Gap of an XYZ ferromagnet at its factorizing field on the kagome lattice

Spins ½ sit on the kagome lattice (each site has 4 neighbours). H sums a term h over the bonds: P + (3/2)Q, where P projects on 3|↑↑⟩ − 4|↓↓⟩ and Q on the singlet. Bound the least nonzero level Δ in the limit of large tori.

All bounds are rounded outwards (lower ones down, upper ones up). The percentage width comes from the printed bounds.

In Pauli matrices, h = 5/8 − (123/200)XX′ − (27/200)YY′ − (1/8)ZZ′ − (7/100)(Z + Z′). The two uniform products of |↑⟩ ± (√3/2)|↓⟩ have zero energy, and overlap by 1/7 per site.

Upper bounds. Call one ground state's spin 0 and the orthogonal spin 1. Then h gives 01 the energy 123/100 and 11 the energy 1/25, with amplitude −27/100 for 01 ↔ 10 and −2√3/25 for 01 ↔ 11. Waves of a few flips become orthogonal to both ground states on large tori. One flip spread evenly over all sites costs 4 × 24/25 = 96/25. The normalized uniform waves of one flip and two on bonds have the matrix [[96/25,−4√6/25], [−4√6/25,172/25]], whose lowest level gives Δ ≤ 3.791. Bloch waves of all configurations within 1, 2 moves of one flip (9, 35 per cell, 0.04 s) give 3.791, 3.787, and 98.1% of the best one's weight is on single flips. Allowing up to 5 moves gains nothing in the first 4 digits.

Lower bounds come from H² ≥ γH. In H², products of disjoint bonds are ≥ 0, and adjacent ones obey {h,h′} ≥ −c(h + h′), with c set by the worse parity sector of three spins:
on ↓↑↑, ↑↓↑, ↑↑↓, ↓↓↓: h + h′ = [[111,−75,0,−48], [−75,150,−75,0], [0,−75,111,−48], [−48,0,−48,128]]/100, {h,h′} = [[5400,−8325,7929,−6672], [−8325,11250,−8325,7200], [7929,−8325,5400,−6672], [−6672,7200,−6672,8192]]/10000, c = 0.2278 ≤ 0.228
Also h ≤ h² ≤ (3/2)h. So each bond is left with γ = 1 − 6 × 0.228 ≈ −0.37, which proves nothing.

Knabe's argument squares the star of bonds at each site, which counts each adjacent pair once and each h² twice. The star of 4 has gap ≥ 1.124 (a root of 10000x⁴ − 122200x³ + 509937x² − 836658x + 453816). Then each bond is left with γ = 1.124 + 1.124 − 3/2, and Δ ≥ 0.748.
The triangles of bonds have gap 43/25. Square each instead, correct the count of h², and pay c for the adjacent pairs left over. Then each bond is left with γ = 1 × 1.72 − 4 × 0.228, and Δ ≥ 0.808.

A semidefinite program instead splits H² − γH, sharing out its nearby products and each P and Q among clusters so that every cluster's operator is ≥ 0:
clusters added | shapes so far | unknown weights | Δ ≥ | seconds
three connected sites | 2 | 4 | 1.39 | 0.02
a site with its neighbours and all their mutual bonds | 3 | 13 | 1.99 | 0.04
loops of 3 and 6 sites | 4 | 18 | 2.39 | 0.08
all connected sets of 4 | 7 | 40 | 2.44 | 0.1
all connected sets of 5 | 15 | 137 | 3.08 | 0.3
two loops with a common bond, up to 7 sites | 16 | 163 | 3.708 | 0.6
Without the products of disjoint bonds, the last row would give 1.88.

So 3.708 ≤ Δ ≤ 3.787, a width of 2.1% of the upper bound.